The best shape of cluster for the spinless t–V model on the fluorite net at n = 1/2

Spinless fermions move on an infinite three-dimensional lattice with sites A, B and C in each cell. Each cell's bonds, with the far end's cell offset in brackets, are A–B, A–C, A–C(1,0,0), B–A(1,0,0), A–C(0,1,0), B–A(0,1,0), A–C(0,0,1), B–A(0,0,1). Coordination numbers are 8 for A, and 4 for B and C.

  H = Σ_bonds [−t T_ij + V q_i q_j],

with T_ij = c†_i c_j + h.c. and q_i = n_i − ½. Here t = 1 and V = 1. There are n = 1/2 fermions per site, or 3/2 per cell, and e is the ground-state energy per site.

Which of these clusters of eight sites gives the highest lower bound on e? Sites are named by position, so B100 is site B of cell (1,0,0).
  (a) A000 B000 A001 B001 A010 A011 A101 C110
  (b) A011 B011 A012 A101 B101 A110 B110 A111
  (c) B001 B010 A011 B011 C011 C012 C021 C111
  (d) A010 B010 A011 C011 A100 B100 C101 A110
  (e) A001 B001 A010 C011 A100 C101 A110 C110
  (f) A011 B011 A012 B101 B110 A111 C111 C121
  (g) A010 B010 A011 C011 B100 A110 C110 C111
  (h) A000 B000 A001 C001 A010 C010 C011 A100
  (i) A000 B000 A001 C001 A010 C010 A100 C100

Bounds are rounded outwards (lower ones down, upper ones up). Gaps come from the printed numbers.

Averaging a ground state over the lattice's symmetries keeps its energy and gives equivalent terms equal means. The equivalent sites are B ~ C. So if a cluster operator h has the same total coefficient, for each type of term, as one cell of H, then 3e = ⟨h⟩, which is at least the lowest level λ of h over all sectors of particle number. Particle–hole symmetry makes a chemical potential unnecessary. A cluster's means refer to the lowest state of h, or to a mixture if there are several. A cell has eight bonds, so with the sites numbered as listed, equal weights are:
cluster | bonds | shape | weight of a bond | of a site (A, B)
(a) | 12 23 25 34 46 47 58 | tree | 8/7 | 1/5, 2/3
(b) | 12 23 28 45 58 67 78 | tree | 8/7 | 1/5, 2/3
(c) | 13 23 34 35 36 37 38 | star | 8/7 | 1, 2/7
(d) | 12 14 23 28 34 56 57 68 | 4-ring, four dangling sites | 1 | 1/4, 1/2
(e) | 12 14 16 34 38 56 58 78 | 6-ring, two dangling sites | 1 | 1/4, 1/2
(f) | 12 17 23 26 46 56 67 68 | 4-ring, four dangling sites | 1 | 1/3, 2/5
(g) | 12 14 17 23 26 34 38 56 67 68 | three 4-rings, one dangling site | 4/5 | 1/3, 2/5
(h) | 12 14 16 23 25 28 34 37 56 57 | three 4-rings, one dangling site | 4/5 | 1/4, 1/2
(i) | 12 14 16 18 23 25 27 34 56 78 | three 4-rings | 4/5 | 1/4, 1/2

Upper bounds come from trial states. Uncorrelated sites, filled at random, have energy 0. A Hartree–Fock state in a doubled cell (densities that differ by up to 0.35 on equivalent sites) gives e ≤ −0.9214. Separate rods holding 3/4 of the bonds, in matrix-product states of bond dimension 50, give e ≤ −0.8084. A gap is the distance from a lower bound to −0.9214, relative to the energy 0.9214 gained over the uncorrelated sites.

N lists the particle numbers in one optimal mixture, with uncertified probabilities.
cluster | equal weights | optimized weights | gap | N | seconds
(a) | −1.9355 | −1.7715 | 92% | 2 (0.09), 3 (0.41), 5 (0.41), 6 (0.09) | 0.2
(b) | −1.9696 | −1.7883 | 94% | 3 (0.50), 5 (0.50) | <0.1
(c) | −1.2539 | −1.2539 | 36% | 1 (0.50), 7 (0.50) | 0.4
(d) | −1.8529 | −1.6475 | 79% | 3 (0.07), 4 (0.86), 5 (0.07) | 0.2
(e) | −1.9593 | −1.8076 | 96% | 2 (0.03), 4 (0.94), 6 (0.03) | 0.1
(f) | −1.6808 | −1.4140 | 53% | 2 (0.16), 3 (0.34), 5 (0.34), 6 (0.16) | 0.2
(g) | −1.5665 | −1.5047 | 63% | 3 (0.50), 5 (0.50) | 0.2
(h) | −1.7167 | −1.5415 | 67% | 4 | 0.1
(i) | −1.7228 | −1.5407 | 67% | 4 | 0.1

Cluster (c) is best either way. More bonds do not settle it: (g) has 10, against 7 in (c). Reweighting helps (f) most, by 0.2668.

The weights of (e) round to
  h = −1.3 T_12 − 2.53(T_14 + T_16)/2 − 0.33(T_34 + T_56)/2 − 2.54(T_38 + T_58)/2 − 1.3 T_78 + 1.19 q_1 q_2 + 3.04(q_1 q_4 + q_1 q_6)/2 − 0.46(q_3 q_4 + q_5 q_6)/2 + 3.04(q_3 q_8 + q_5 q_8)/2 + 1.19 q_7 q_8.
With 0, 1, 2, … fermions the lowest levels are about 2.00, −1.75, −5.423, −5.377, −5.423, −5.377, −5.423, −1.75, 2.00. The proved minimum gives e ≥ −5.4226/3 ≥ −1.8076.

The weights of (f) round to
  h = −0.15 T_12 − 0.2 T_17 − 0.11 T_23 − 1.31 T_26 − 4.91(T_46 + T_56 + T_68)/3 − 1.32 T_67 + 0.15 q_1 q_2 − 0.29 q_1 q_7 − 0.03 q_2 q_3 + 3.33 q_2 q_6 + 1.85(q_4 q_6 + q_5 q_6 + q_6 q_8)/3 + 2.99 q_6 q_7.
The levels are about 2.00, −4.195, −4.242, −4.242, −4.18, −4.242, −4.242, −4.195, 2.00. The proved minimum gives e ≥ −4.2423/3 = −1.4141. A separate certificate, not shown, has less rounded coefficients, and its own minimum over all particle numbers gives −1.4140.

For (c) the weights round to
  h = −8(T_13 + T_23 + T_34 + T_35 + T_36 + T_37 + T_38)/7 + 8(q_1 q_3 + q_2 q_3 + q_3 q_4 + q_3 q_5 + q_3 q_6 + q_3 q_7 + q_3 q_8)/7.
The levels are about 2.00, −3.762, −3.52, −3.36, −3.31, −3.36, −3.52, −3.762, 2.00. The proved minimum gives e ≥ −3.7616/3 ≥ −1.2539.

The gap 0.3325 of (c) splits among the terms of H by the difference of their uncertified means:
term | coefficient per site | mean in the bound | in the best trial state | part of the gap
T_ij | −8/3 | 0.329 | 0.314 | 0.040
q_i q_j | 8/3 | −0.141 | −0.031 | 0.293

Two shapes can share H, each adding its own λ. Pairing (c) with (a), (b), (d), (e), (f), (g), (h) or (i) gains nothing at this precision.

Result: −1.2539 ≤ e ≤ −0.9214, a gap of 36%. The lower bound comes from cluster (c), as worked above.

With V set to zero, the optimized bounds become (a) −1.5085, (b) −1.5349, (c) −1.0080, (d) −1.3334, (e) −1.5397, (f) −1.1926, (g) −1.2865, (h) −1.3334 and (i) −1.3334, so the lead is unchanged.